Choosing N-representability conditions beyond P, Q and G: 6 electrons in 6 orbitals of MnH₄⁺

MnH₄⁺, tetrahedral at the metal. Bond lengths in Å: Mn–H2, Mn–H3, Mn–H4, Mn–H5 1.67. We keep 6 electrons in 6 localized RHF/def2-SVP orbitals, and freeze the other 22. Filled in the mean field: 1 = σ(H2–Mn–H4), 2 = σ(H3–Mn–H5), 3 = σ′(H2–Mn–H4). Empty: 4 = σ*(H2–Mn–H4), 5 = σ*(H3–Mn–H5), 6 = d(Mn).

H = Σ h_pq E_pq + ½ Σ (pq|rs)(E_pq E_rs − δ_qr E_ps), where E_pq = a_p†a_q + b_p†b_q, and a and b annihilate up and down electrons. Our bounds are for this finite model, defined by these rounded integrals, with h_pq = h_qp, (pq|rs) = (qp|rs) = (rs|pq) and all others zero. All energies are in millihartree.
h11 = −3007, h22 = −2911, h33 = −2448, h44 = −2497, h55 = −2363, h66 = −3332, h14 = 525, h25 = 608, h36 = −8
(11|11) = 555, (11|22) = 478, (11|33) = 403, (11|44) = 473, (11|55) = 393, (11|66) = 618, (22|22) = 555, (22|33) = 313, (22|44) = 393, (22|55) = 473, (22|66) = 618, (33|33) = 399, (33|44) = 392, (33|55) = 273, (33|66) = 378, (44|44) = 444, (44|55) = 329, (44|66) = 495, (55|55) = 444, (55|66) = 495, (66|66) = 840
(12|12) = 13, (13|13) = 89, (14|14) = 155, (15|15) = 9, (16|16) = 15, (23|23) = 2, (24|24) = 9, (25|25) = 155, (26|26) = 15, (34|34) = 107, (35|35) = 3, (36|36) = 8, (45|45) = 5, (46|46) = 9, (56|56) = 9
(11|14) = −136, (11|25) = −166, (22|14) = −166, (22|25) = −136, (22|36) = 4, (33|14) = 10, (33|25) = −76, (33|36) = 3, (44|14) = −62, (44|25) = −120, (44|36) = −1, (55|14) = −120, (55|25) = −62, (55|36) = 3, (66|14) = −237, (66|25) = −237, (66|36) = 5
(12|15) = −10, (12|24) = −10, (12|45) = 7, (13|16) = 3, (13|34) = 88, (13|46) = −5, (14|25) = 88, (14|36) = 2, (15|24) = 8, (15|45) = −6, (16|34) = −2, (16|46) = −10, (23|35) = −2, (23|56) = 1, (24|45) = −6, (25|36) = −5, (26|56) = −10, (34|46) = −3

How cheaply can we bound the energy E of the lowest singlet to within 7? The variational 2-RDM (two-electron reduced density matrix) lower bound, or bootstrap, is a semidefinite program. Its unknowns are the one- and two-body moments (expectation values), and it minimizes ⟨H⟩ under conditions that the true state meets. The moments that it finds, the minimizer, need not be those of any state. They can be taken real, and averaged over spin rotations and the changes of orbitals' signs that leave H unchanged. We start with the sum rules ⟨N⟩ = 6, ⟨E_pq N⟩ = 6⟨E_pq⟩ and ⟨S²⟩ = 0, and with ⟨O†O⟩ ≥ 0 for every O that removes two electrons (the P condition), adds two (Q) or moves one (G). At each step we try further conditions, going on to larger ones, up to a limit, if none gains much. We shortlist them by their results, and from that list keep the cheapest that meets the target, or else the cheapest that gains at least half as much as the best.

For orbital 1, say, α1 = a1†a1, β1 = b1†b1, α1′ = 1 − α1, n1 = E11, m1 = 2 − n1, S1 is its spin, and z1, s1 and d1 project on zero, single and double occupation. A configuration lists the number of electrons in each orbital. The upper bound comes from a truncated configuration-interaction (CI) trial state, here multireference CISD (up to two electrons moved from 222000 or 202020), at −10772.33. Its main configurations, with their weights rounded down, are 222000 83.8%, 202020 6.0%, 022200 3.4%, 220200 3.2%, 112110 1.6%, 212010 0.39%. We build several such states with the help of full CI, which is affordable here, and pick one with a small error. Full CI also guides the search, by showing how much is left to gain. Numbers are computed in floating point unless they are called proved. Proved bounds are rounded outwards. Unproved energies and gains can be off by 1 in their last digit, as we round them so that they add up. Working uses the printed numbers, an expectation value given without working uses the unrounded moments, and a 0 may be a small number rounded.

Step 1. P, Q and G give −10806.21, which leaves a gap of 33.88. We show a few of the moments, rounded, in units of 10⁻³. We mostly pick ones that differ a lot from the trial state's, or that a test below depends on.
moment | meaning | trial state | minimizer
d4 | σ*(H2–Mn–H4) doubly occupied | 74 | 116
n6 | electrons in d(Mn) | 7 | 430
n4n6 | electrons in σ*(H2–Mn–H4) times electrons in d(Mn) | 1 | 352
S3·S4 | spin correlation of σ′(H2–Mn–H4) and σ*(H2–Mn–H4) | 0 | 15
S3·S6 | spin correlation of σ′(H2–Mn–H4) and d(Mn) | −1 | −249
E41 | an electron from σ(H2–Mn–H4) to σ*(H2–Mn–H4) | −41 | 27
E64² | a pair from σ*(H2–Mn–H4) to d(Mn) | 17 | 51
Against the trial state, the minimizer changes the terms of H that move no electrons by +95.7. Among the others, it saves most on moving an electron from σ(H2–Mn–H4) to σ*(H2–Mn–H4) (−60.4), then an electron from σ(H3–Mn–H5) to σ*(H3–Mn–H5) (−35.1).
With K = n4 + n5 + n6 electrons excited, ⟨K(K − 1)⟩/⟨K⟩ would be 1 for double excitations alone. It is 1.17 in the trial state and 2.18 in the minimizer, whose excitations come in larger bunches.

Erdahl's T1 condition is ⟨O†O + OO†⟩ ≥ 0 for any sum O of products of three annihilators. The three-body terms cancel. T2 is like T1, but for products of a creator followed by two annihilators. The negative eigenvalues of the whole T1 matrix, over spin orbitals, add up to −1576 in those units, with most weight on products of the orbitals 134 (10%), 256 (7%), 366 (6%) and 235 (5%). Those of T2 add up to −7513, led by 3†14 (3%), 6†14 (3%), 1†36 (3%) and 4†36 (3%).

To find the numbered tests, we scan thousands of simple inequalities at the minimizer, and pick a few that it breaks, favouring short ones with a large estimated gain.

(1) An orbital that is empty or doubly occupied acts as a spin ½ (Anderson's pseudospin), which adding a pair flips. W = ¼[(n4 − 1)(n6 − 1) + (E46² + E64²)] is a product of the pseudospins of σ*(H2–Mn–H4) and d(Mn). It is ¼ or −¾ if neither is singly occupied, and otherwise 0. So W ≤ ¼(1 − s6).
⟨¼(1 − s6) − W⟩ = ⟨¼ n4 + ½ d6 − ¼ n4n6 − ½ E64²⟩ = ¼(240) + ½(28) − ¼(352) − ½(51) = −39.5, which is impossible. The trial state gives 34.

(2) The spin of σ′(H2–Mn–H4) can couple to σ*(H2–Mn–H4) only while that holds one electron, and S3·S4 is −¾ in a singlet and ¼ in a triplet. So S3·S4 ≤ ¼ s4.
⟨¼ s4 − S3·S4⟩ = ¼(9) − 15 = −12.75, which is impossible. The trial state gives 4.8. Mixing in 12.75/17.55 ≈ 73% of the trial state would repair it, so alone it can close at most that much of the gap.

T2′ extends T2 by letting each of its two squares add its own single annihilators, on any of the same orbitals, to O. Braces limit O to some orbitals. Three sets in braces give the orbitals for each of O's three factors. Doublet or quartet limits O to that spin. We can ask that a few orbitals have a positive reduced density matrix, with only the electron numbers and spins that the other orbitals can complete. Its higher moments are new unknowns, shared with any other condition on those orbitals.
A condition's cost is its number of Lagrange multipliers: one for an equation or inequality, and r(r + 1)/2 for each spin block with r rows, which makes 2034 for P, Q and G. Its least eigenvalue is that of its matrix at the current minimizer, in the moments' units, with a row for each distinct product of operators. Its gain is the rise in the bound when we add it and solve again. A density matrix has a row for each allowed state. Higher moments are chosen to make the least eigenvalue as large as possible, even where kept conditions share them.
To search for good orbitals for a type of condition, we estimate the gains of many choices, solve with up to three of the most promising, and list the best. Other candidates may just take the orbitals of a numbered test. In all we solve with 15 conditions, and list 8.
condition | cost | least eigenvalue | gain
(2) alone | 1 | – | 0.49
density matrix of {4,6} | 15 | −20 | 0.93
(1) for every choice of orbitals | 30 | – | 1.17
(2) for every choice of orbitals | 30 | – | 1.06
T1 on {1,3,4} | 37 | −47 | 6.36
quartet T2 on {1,3,4} | 45 | −25 | 2.03
density matrix of {1,3,4} | 105 | −4.2 | 11.70
T2′ on {1,4}†{3}{1,4} | 115 | −35 | 3.14
We keep T1 on {1,3,4}, and the gap falls to 27.52.

Step 2.
moment | meaning | trial state | minimizer
d5 | σ*(H3–Mn–H5) doubly occupied | 69 | 87
n6 | electrons in d(Mn) | 7 | 403
S3·S5 | spin correlation of σ′(H2–Mn–H4) and σ*(H3–Mn–H5) | 0 | 35
S5·S6 | spin correlation of σ*(H3–Mn–H5) and d(Mn) | 0 | −40
E41 | an electron from σ(H2–Mn–H4) to σ*(H2–Mn–H4) | −41 | 32
⟨K(K − 1)⟩/⟨K⟩ is 1.88, against 1.17 in the trial state.

The negative eigenvalues of T1 add up to −1051, led by 235 (11%), 256 (9%), 134 (8%) and 346 (6%). Those of T2 add up to −5069, led by 6†25 (4%), 5†25 (3%), 2†25 (3%) and 4†14 (2%).

(3) The spin of σ*(H3–Mn–H5) can't pair fully with σ(H3–Mn–H5), σ*(H2–Mn–H4) and d(Mn) at once. They have spin j ≤ 3/2, and its product with a spin ½ is at least −(j + 1)/2. So S5·(S2 + S4 + S6) ≥ −(5/4) s5.
⟨(5/4) s5 + S2·S5 + S4·S5 + S5·S6⟩ = (5/4)(54) + (−31) + (−23) + (−40) = −26.5, which is impossible. The trial state gives 6.3. So alone it can close at most 26.5/32.8 ≈ 81% of the gap.

(4) W = S2·S5 − 3 S3·S5 vanishes unless σ*(H3–Mn–H5) has an unpaired electron. If only orbital 2 has one too, W ≥ −¾, and if only 3 has, W ≥ −¾. If both have, W is −½ in the quartet and ½ ± ½√13 in the doublets. So, rounding down, W ≥ −(11/8) s5.
⟨(11/8) s5 + S2·S5 − 3 S3·S5⟩ = (11/8)(54) + (−31) − 3(35) ≈ −62, which is impossible. The trial state gives 16.7.

(5) An odd number of electrons in d(Mn) leaves a net spin. With Y = n6 − 1 and T = 2 S4 + 2 S5 + S6, Y + 2Tz is odd, so its square is at least 1, and averaging over rotations gives 3Y² + 4T² ≥ 3.
⟨Y²⟩ = ⟨1 − n6 + 2 d6⟩ = 1000 − 403 + 2(47) = 691
⟨T²⟩ = ⟨3 s4 + 3 s5 + ¾ s6 + 8 S4·S5 + 4 S4·S6 + 4 S5·S6⟩ = 3(59) + 3(54) + ¾(308) + 8(−23) + 4(−23) + 4(−40) = 134
⟨3Y² + 4T² − 3⟩ = 3(691) + 4(134) − 3000 = −391, which is impossible. The trial state gives 214.

We solve with 18 conditions, and list 10.
condition | cost | least eigenvalue | gain
(3) alone | 1 | – | 0.13
T1 on {2,5,6} | 37 | −22 | 0.82
T2 on {3,5} | 39 | −21 | 0.08
(5) for every choice of orbitals | 60 | – | 0.14
quartet T2 on {2,3,5,6}†{2,6}{5,6} | 78 | −36 | 1.21
density matrix of {2,3,5} | 105 | −3.9 | 0.82
density matrix of {1,3,4} | 105 | −2.0 | 5.34
density matrix of {4,5,6} | 105 | −2.3 | 0.17
(4) for every choice of orbitals | 120 | – | 0.23
T1 on {1,6}{1,3,6}{3,4,6} | 146 | −45 | 2.86
We keep the density matrix of {1,3,4}, and the gap falls to 22.18.

Step 3.
moment | meaning | trial state | minimizer
n6 | electrons in d(Mn) | 7 | 339
n5n6 | electrons in σ*(H3–Mn–H5) times electrons in d(Mn) | 2 | 230
S3·S6 | spin correlation of σ′(H2–Mn–H4) and d(Mn) | −1 | −175
E41 | an electron from σ(H2–Mn–H4) to σ*(H2–Mn–H4) | −41 | 24
E65² | a pair from σ*(H3–Mn–H5) to d(Mn) | 15 | 79
⟨K(K − 1)⟩/⟨K⟩ is 1.73, against 1.17 in the trial state.

The negative eigenvalues of T1 add up to −846, led by 256 (10%), 235 (9%), 134 (8%) and 146 (6%). Those of T2 add up to −3998, led by 6†25 (4%), 5†25 (4%), 2†25 (3%) and 1†25 (3%).

(6) W = ¼[(n5 − 1)(n6 − 1) + (E56² + E65²)] is a product of the pseudospins of σ*(H3–Mn–H5) and d(Mn). It is ¼ or −¾ if neither is singly occupied, and otherwise 0. So W ≤ ¼(1 − s6).
⟨¼(1 − s6) − W⟩ = ⟨¼ n5 + ½ d6 − ¼ n5n6 − ½ E65²⟩ = ¼(220) + ½(26) − ¼(230) − ½(79) = −29, which is impossible. The trial state gives 33.

We solve with 43 conditions, and list 12. From a long list like this one we also drop some at random, but never the best of all.
condition | cost | least eigenvalue | gain
(6) for every choice of orbitals | 30 | – | 0.20
T2′ on {1}†{2}{5} | 37 | −7.4 | 0.04
T1 on {2,5,6} | 37 | −32 | 1.07
T1 on {5}{2,6}{2,3,6} | 42 | −29 | 1.08
quartet T2 on {2,3,5,6} | 300 | −27 | 1.25
T1 on {2,5}{2,5,6}{3,4,5,6} | 328 | −39 | 2.39
density matrices of {1,2,5}, {2,3,5}, {2,5,6} and {4,5,6} | 420 | −4.1 | 2.58
T2 on {2,5,6} | 423 | −44 | 0.67
density matrix of {1,2,4,5} | 860 | −0.81 | 4.64
T1 on {2,3,4,5,6} | 875 | −39 | 2.73
T2 on {2,3,5,6}†{2,5,6}{2,3,5,6} | 2130 | −53 | 1.67
all of T1 | 2695 | −46 | 5.78
We keep the density matrix of {1,2,4,5}, and the gap falls to 17.54.

Step 4.
moment | meaning | trial state | minimizer
n6 | electrons in d(Mn) | 7 | 294
m3n6 | holes in σ′(H2–Mn–H4) times electrons in d(Mn) | 2 | 280
S3·S6 | spin correlation of σ′(H2–Mn–H4) and d(Mn) | −1 | −150
E41 | an electron from σ(H2–Mn–H4) to σ*(H2–Mn–H4) | −41 | 15
E62E56 | electrons from σ(H3–Mn–H5) to d(Mn) and from d(Mn) to σ*(H3–Mn–H5) | 0 | 71
Against the trial state, the minimizer changes the terms of H that move no electrons by +74.1. Among the others, it saves most on moving an electron from σ(H2–Mn–H4) to σ*(H2–Mn–H4) (−52.8), then an electron from σ(H3–Mn–H5) to σ*(H3–Mn–H5) (−26.9).
⟨K(K − 1)⟩/⟨K⟩ is 1.40, against 1.17 in the trial state.

The negative eigenvalues of T1 add up to −483, led by 134 (11%), 346 (9%), 235 (8%) and 256 (8%). Those of T2 add up to −1811, led by 6†25 (6%), 5†25 (4%), 3†25 (3%) and 3†14 (3%).

(7) This tests the amplitude for moving an electron from σ(H3–Mn–H5) to σ*(H3–Mn–H5) with the T2 operators u = b5†a2a5, v = b4†a2a4 and w = b6†a5a6, writing (u,v) for ⟨u†v + vu†⟩.
(u,u) = ⟨α2α5β5′ + α2′α5′β5⟩ = ⟨½ n5 − d5 + ⅔ S2·S5⟩ = ½(210) − 75 + ⅔(−29) ≈ 10.7
(v,v) = ⟨α2α4β4′ + α2′α4′β4⟩ = ⟨½ n4 − d4 + ⅔ S2·S4⟩ = ½(251) − 91 + ⅔(8) ≈ 40
(w,w) = ⟨α5α6β6′ + α5′α6′β6⟩ = ⟨½ n6 − d6 + ⅔ S5·S6⟩ = ½(294) − 23 + ⅔(−27) = 106
(u,v) = ⟨−a4†b5†b4a5⟩ = ⟨⅔ S4·S5⟩ = ⅔(−19) ≈ −12.7
(u,w) = ⟨a6†b5†b6a2⟩ = ⟨⅙ E52n6 + ⅓ E62E56⟩ = ⅙(80) + ⅓(71) = 37
(v,w) = 0
For O = 3u + v − w, (O,O) = 9(10.7) + 40 + 106 + 6(−12.7) − 6(37) − 2(0) ≈ −56, which is impossible. The trial state gives 4.1.

(8) This tests the amplitude for moving an electron from σ(H2–Mn–H4) to σ*(H2–Mn–H4) with the T1 operators u = a3b4a6, v = a1a3b6, w = a1a6b6 and x = a1a4b4.
(u,u) = ⟨α3β4α6 + α3′β4′α6′⟩ = ⟨½ m3 − ¼ m3n4 − ¼ m3n6 + ¼ n4n6 − ⅓ S3·S4 + ⅓ S3·S6 − ⅓ S4·S6⟩ = ½(316) − ¼(259) − ¼(280) + ¼(138) − ⅓(11) + ⅓(−150) − ⅓(−31) ≈ 14.4
(v,v) = ⟨α1α3β6 + α1′α3′β6′⟩ = ⟨½ n6 + ¼ m1m3 − ¼ m1n6 − ¼ m3n6 + ⅓ S1·S3 − ⅓ S1·S6 − ⅓ S3·S6⟩ = ½(294) + ¼(128) − ¼(181) − ¼(280) + ⅓(−40) − ⅓(10) − ⅓(−150) ≈ 97
(w,w) = ⟨α1α6β6 + α1′α6′β6′⟩ = ⟨½ m1 + d6 − ½ m1n6⟩ = ½(217) + 23 − ½(181) = 41
(x,x) = ⟨α1α4β4 + α1′α4′β4′⟩ = ⟨½ m1 + d4 − ½ m1n4⟩ = ½(217) + 91 − ½(302) = 48.5
(u,v) = ⟨a6†b4†b6a1⟩ = ⟨⅙ E41n6 + ⅓ E61E46⟩ = ⅙(77) + ⅓(73) ≈ 37
(u,w) = ⟨−a1†b6†b4a3⟩ = ⟨−⅓ E13E64 − ⅙ E63E14⟩ = −⅓(118) − ⅙(−87) ≈ −24.8
(u,x) = ⟨−a3†a6†a4a1⟩ = ⟨−⅙ E31E64 + ⅙ E61E34⟩ = −⅙(124) + ⅙(−40) ≈ −27.3
(v,w) = ⟨−a6†a3α1′ + a6†a3β6⟩ = ⟨½ E63n6 − ⅙ E63m1 − ⅙ E61E13⟩ = ½(−13) − ⅙(−7) − ⅙(−12) ≈ −3.3
(v,x) = ⟨a4†b4†b6a3⟩ = ⟨½ E43E46⟩ = ½(−59) = −29.5
(w,x) = ⟨a6†b6†b4a4⟩ = ⟨½ E64²⟩ = ½(38) = 19
For O = 6u − 2v + 2w + x, (O,O) = 36(14.4) + 4(97) + 4(41) + 48.5 − 24(37) + 24(−24.8) + 12(−27.3) − 8(−3.3) − 4(−29.5) + 4(19) = −471.5, which is impossible. The trial state gives 197.

We solve with 21 conditions, and list 12.
condition | cost | least eigenvalue | gain
(7) alone | 1 | – | 0.18
(7) with any coefficients | 6 | −5.1 | 0.21
(8) with any coefficients | 10 | −11 | 0.44
T1 on {1,3,4,6} | 220 | −31 | 2.11
density matrix of {1,3,4,6} | 860 | −0.98 | 3.44
quartet T2 on {1,2,3,4,6} | 1275 | −25 | 2.37
quartet T2 on {1,3,4,6}†{1,3,4,5,6}{2,3,4,5,6} | 1830 | −25 | 2.27
all of T1 | 2695 | −37 | 3.36
T2 on {1,2,3,4,6}†{1,2,4}{3,4,6} | 4475 | −27 | 1.98
T2 on {1,3,4,5,6} | 9150 | −35 | 2.66
T2′ on {1,2,3,4,5} | 10455 | −38 | 5.74
T2′ on {1,2,3,4,6}†{1,2,3,6}{1,3,4,5} | 13773 | −40 | 5.69
We keep the density matrix of {1,3,4,6}, and the gap falls to 14.10.

Step 5. The unit is now 10⁻⁴.
moment | meaning | trial state | minimizer
n6 | electrons in d(Mn) | 68 | 2718
S2·S5 | spin correlation of σ(H3–Mn–H5) and σ*(H3–Mn–H5) | −118 | −301
S3·S6 | spin correlation of σ′(H2–Mn–H4) and d(Mn) | −10 | −1414
E41 | an electron from σ(H2–Mn–H4) to σ*(H2–Mn–H4) | −412 | 168
E53E32 | electrons from σ′(H2–Mn–H4) to σ*(H3–Mn–H5) and from σ(H3–Mn–H5) to σ′(H2–Mn–H4) | 3 | −517

The negative eigenvalues of T1 add up to −2147, led by 125 (9%), 225 (9%), 256 (9%) and 255 (9%). Those of T2 add up to −9788, led by 6†25 (8%), 5†25 (7%), 3†25 (6%) and 2†25 (6%).

(9) This tests the amplitude for moving an electron from σ(H3–Mn–H5) to σ*(H3–Mn–H5) with the T2 operators u = b5†a2a5, v = b4†a2a4, w = b3†a3a5 and x = b6†a2a6.
(u,u) = ⟨α2α5β5′ + α2′α5′β5⟩ = ⟨½ n5 − d5 + ⅔ S2·S5⟩ = 68
(v,v) = ⟨α2α4β4′ + α2′α4′β4⟩ = ⟨½ n4 − d4 + ⅔ S2·S4⟩ = 411
(w,w) = ⟨α3β3′α5 + α3′β3α5′⟩ = ⟨½ m3 − z3 + ⅔ S3·S5⟩ = 1272
(x,x) = ⟨α2α6β6′ + α2′α6′β6⟩ = ⟨½ n6 − d6 + ⅔ S2·S6⟩ = 1284
(u,v) = ⟨−a4†b5†b4a5⟩ = ⟨⅔ S4·S5⟩ = −93
(u,w) = ⟨−a3†b5†b3a2⟩ = ⟨⅙ E52m3 − ⅓ E53E32⟩ = 310
(u,x) = ⟨−a5†b6†b5a6⟩ = ⟨⅔ S5·S6⟩ = −121
(v,w) = 0
(v,x) = ⟨−a4†b6†b4a6⟩ = ⟨⅔ S4·S6⟩ = −272
(w,x) = 0
For O = 5u + 2v − w + x, (O,O) = 25(68) + 4(411) + 1272 + 1284 + 20(−93) − 10(310) + 10(−121) − 4(0) + 4(−272) − 2(0) = −1358, which is impossible. The trial state gives 69.

Occupation probabilities are only the diagonal of a density matrix: each pattern of up and down electrons on the orbitals gets a nonnegative probability.
We solve with 13 conditions, and list 9.
condition | cost | least eigenvalue | gain
(9) with any coefficients | 10 | −50 | 0.23
occupation probabilities of {2,5,6} | 36 | 0.36 | 0.00
density matrices of {1,2,6}, {2,3,5}, {2,5,6} and {3,4,5} | 420 | −13 | 0.92
density matrix of {2,4,5,6} | 860 | −4.3 | 2.05
T2 on {3,4,5,6}†{2,3}{4,5,6} | 1476 | −85 | 0.29
all of T1 | 2695 | −160 | 0.97
quartet T2 on {1,2,3,4,6}†{1,3,4,5,6}{2,3,4,5,6} | 2850 | −132 | 0.87
T2′ on {1,2,3,4,5,6}†{5,6}{2,4,5,6} | 4035 | −226 | 1.64
T2′ on {1,2,3,4,5}†{1,2,3,4,5,6}{1,2,3,4,5,6} | 21378 | −382 | 6.47
We keep T2′ on {1,2,3,4,5}†{1,2,3,4,5,6}{1,2,3,4,5,6}, and the gap falls to 7.63.

We stop here, as the conditions have grown too costly.

These five additions cost 23240, and fall short of the target. Leaving out each addition in turn would lose 0.00, 0.00, 0.04, 1.08 and 6.47. For comparison, P, Q and G would leave 18.80 with all of T1 at a cost of 2695, or 8.30 with all of T2′ at a cost of 30201.

For the conditions that we kept, the Lagrange multipliers write H as a constant plus terms with nonnegative expectation values (a sum-of-squares certificate, too long to print). Rounding them and the trial state, checking in exact arithmetic and rounding the result outwards proves −10779.97 ≤ E ≤ −10772.33.
Evaluating the certificate in the trial state shows where the remaining gap is, rounded so as to add up: 0.25 in P, 0.03 in Q, 3.17 in G, 0.01 in the density matrix of {1,3,4}, 0.04 in the density matrix of {1,2,4,5}, 1.54 in the density matrix of {1,3,4,6} and 2.59 in T2′ on {1,2,3,4,5}†{1,2,3,4,5,6}{1,2,3,4,5,6}. The other condition has under 0.01. Full CI gives −10776.36, so 4.03 of the gap is the trial state's own error.